Delsarte–Yudin and Cohn–Woo three-point bounds for 55 particles on the sphere S⁶ with the Yukawa repulsion exp(−3r)/r

N = 55 classical particles lie on the unit sphere in ℝ⁷, and r is the chord between two. The energy E sums exp(−3r)/r over all 1485 pairs, and E₀ is its minimum.

Bounds are rounded outwards (lower ones down, upper ones up). The percentages that pairs and triples leave or close come from the printed bounds.

Write exp(−3r)/r as f(t), with t = x·y = 1 − r²/2. The zonal polynomials of S⁶ are P₁ = t, P₂ = (7t² − 1)/6, P₃ = (3t³ − t)/2, P₄ = (33t⁴ − 18t² + 1)/16, P₅ = (143t⁵ − 110t³ + 15t)/48, … By the addition theorem, each structure factor S_k = 1 + (2/55) Σ_pairs P_k(t) is a sum of squares. For h = Σ c_k P_k,
E = 1512.5 c₀ − 27.5 h(1) + Σ_pairs (f − h) + 27.5 Σ_(k≥1) c_k S_k,
so E₀ ≥ 1512.5 c₀ − 27.5 h(1) if h ≤ f and c₁, c₂, … ≥ 0.

Where should h touch f? The uniform moments are ⟨t^j⟩ = 0, 1/7, 0, 1/21, 0, … If S₁ to S_m vanished, a particle's 54 partners would have Σ t^j = 55⟨t^j⟩ − 1 = −1, 48/7, −1, 34/21, −1, … up to j = m. Rule m, the Gauss or Radau quadrature for these sums, puts w partners at each root t of a polynomial. As f's derivatives are nonnegative, its Hermite interpolant there is an h ≤ f. Each has c_k ≥ 0, and proves E₀ ≥ 27.5 Σ w f. The last column is the rule's own 1 + Σ w P_(m+1)(t), which no real configuration can make negative. All entries are calculated from the unrounded t and w.
m | polynomial | t (w) | f(t) | lower bound | S_(m+1)
1 | 54t + 1 | −0.019 (54) | 0.009682 | 14.37 | −8.0
2 | (t + 1)(371t − 41) | −1 (6.27), 0.111 (47.73) | 0.001239, 0.01371 | 18.21 | −7.8
3 | 329t² + 42t − 41 | −0.423 (23.59), 0.295 (30.41) | 0.003761, 0.02389 | 22.416 | −1.3
4 | (t + 1)(369t² + 2t − 41) | −1 (0.96), −0.336 (26.36), 0.331 (26.68) | 0.001239, 0.004537, 0.02686 | 23.0313 | 0.085
At m = 5, 60t³ + 63t² − 6t − 7 has a root outside (−1, 1). Rule 4 has S₆ = 3.8, S₇ = −0.0026, S₈ = 0.92, S₉ = 0.056, S₁₀ = 2.3. Imposing S_k ≥ 0 up to k = 18 gives 23.0314.

For an explicit h of degree 4, round the nodes to −1, −0.34, −0.34, 0.33, 0.33 (doubled where h is tangent). Calculated unrounded and shown to 7 decimals, f's divided differences are
order 0: 0.0012394, 0.004498, 0.004498, 0.0268072, 0.0268072
order 1: 0.0049373, 0.0099212, 0.0332973, 0.089479
order 2: 0.0075513, 0.0348897, 0.0838533
order 3: 0.0205552, 0.07308
order 4: 0.0394923
h = 0.0012394 + 0.0049373(t + 1) + 0.0075513(t + 1)(t + 0.34) + 0.0205552(t + 1)(t + 0.34)² + 0.0394923(t + 1)(t + 0.34)²(t − 0.33)
= 0.0096138 + 0.0256064t + 0.0516096t² + 0.0738698t³ + 0.0394923t⁴
= 0.0188671 + 0.0502297 P₁ + 0.0627007 P₂ + 0.0492466 P₃ + 0.0191478 P₄.
Here f − h = (t + 1)(t + 0.34)²(t − 0.33)² f⁽⁵⁾(ξ)/120 ≥ 0, h(1) = 0.2001919 and E₀ ≥ 23.031.

Could real particles follow rule 4? Call its shells A, B, C. The polynomials ℓ_a = Σ ℓ_ak P_k that are 1 on shell a and 0 on the others are 0.0359 + 0.0061 P₁ + 0.9702 P₂, 0.4242 − 1.5122 P₁ − 1.9364 P₂, 0.5399 + 1.5061 P₁ + 0.9662 P₂. Sums of their products would be uniform averages, so a pair in shell c, at t, would carry 55 Σ ℓ_ak ℓ_bk P_k(t)/n_k − ℓ_a(1)δ_bc − ℓ_b(1)δ_ac triangles with the other sides a and b, where n_k = 1, 7, 27 counts harmonics. The table uses the unrounded t and ℓ, and takes each triangle on one of its sides.
ab on c | Gram determinant | count
AA on A | −4 | −0.036
AB on A | −1.785 | 0.109
AC on A | −0.448 | −0.108
BB on A | −0.452 | −0.431
BC on A | −3×10⁻⁵ | 26.679
CC on A | −0.437 | 0.109
BB on B | 0.585 | 9.642
BC on B | 0.739 | 15.73
CC on B | 0.595 | 9.974
CC on C | 0.744 | 15.823
The count is negative for AA on A, AC on A and BB on A. The count is positive, although a negative determinant forbids the triangle, for AB on A, BC on A and CC on A.

For three distinct particles x, y, z let u = x·y, v = x·z, p = y·z − uv and q = (1 − u²)(1 − v²). The zonal polynomials of the azimuths about x become Q₀ = 1, Q₁ = p, Q₂ = (6p² − q)/5, Q₃ = (8p³ − 3pq)/5, Q₄ = (80p⁴ − 48p²q + 3q²)/35, Q₅ = (24p⁵ − 20p³q + 3pq²)/7, … Averaged over triples, M_k[i, j] = 53⟨u^i v^j Q_k⟩ + ⟨u^(i+j) (1 − u²)^k⟩ is positive semidefinite, by the same addition theorem, and the Gram determinant requires q ≥ p². A semidefinite program adds this up to total degree D, and interval arithmetic verifies its bound.
D | moments | nearest shells t (w) with w > 0.06, uncertified | lower bound | seconds
8 | 40 | −1 (0.9), −0.34 (26.3), 0.33 (26.7) | 23.0356 | 0.5
10 | 66 | −1 (0.9), −0.89 (0.1), −0.34 (25.3), −0.26 (1.1), 0.33 (26.6) | 23.0415 | 1.7
12 | 101 | −1 (0.9), −0.52 (0.3), −0.33 (26), 0.15 (0.1), 0.33 (26.5) | 23.0450 | 4.0
14 | 146 | …, −0.61 (0.2), −0.33 (26.1), −0.16 (0.1), 0.15 (0.2), 0.33 (26.4) | 23.0470 | 14
16 | 203 | …, −0.43 (0.3), −0.33 (26), 0.15 (0.1), 0.24 (0.4), 0.33 (26.2) | 23.0474 | 21

The best of 1000 numerical descents has, numerically, 3 kinds of site (27 + 27 + 1). Its pairs lie at t = −0.999 (×27), −0.365 (×27), −0.340 (×432), −0.337 (×135), −0.300 (×135), 0.319 (×270), 0.330 (×27), 0.332 (×216), 0.350 (×216), where f = 0.001241, 0.004260, 0.004497, 0.004531, 0.004913, 0.02585, 0.02680, 0.02696, 0.02866 (at the unrounded t). Its verified energy gives 23.0474 ≤ E₀ ≤ 23.0828. Random positions average 35.31, so the correlation energy (the amount that the upper bound saves) is 12.23. Pairs alone leave 0.42% of the correlation energy. Triples close 8.2% of that at D = 8, 19.6% at D = 10, 26.5% at D = 12, 30.4% at D = 14 and 31.1% at D = 16, leaving 0.29%.

At D = 10 the gain over pairs (uncertified) falls to 84% without M₀, 19% without M₁, 48% without M₂ and 32% without M₃. It stays above 95% without any one of q ≥ p², M₄ and M₅. At D = 16, S₁ to S₈ are 0, 0.00018, 0, 0.015, 0.089, 3.7, 0.039, 0.91 in the relaxed optimum (where 0 means under 10⁻⁴) and 6.4×10⁻⁵, 0.0026, 0.017, 0.032, 0.032, 3.8, 0.021, 0.93 in the trial. On the trial, the certificate's slack comes from M₃ (30%), M₂ (29%), M₀ (15%), penalized triangles (11%), M₁ (10%) and smaller terms (5%). No pair's slack can exceed the gap, so interval bounds on it show that a ground state has every r ≥ 0.45.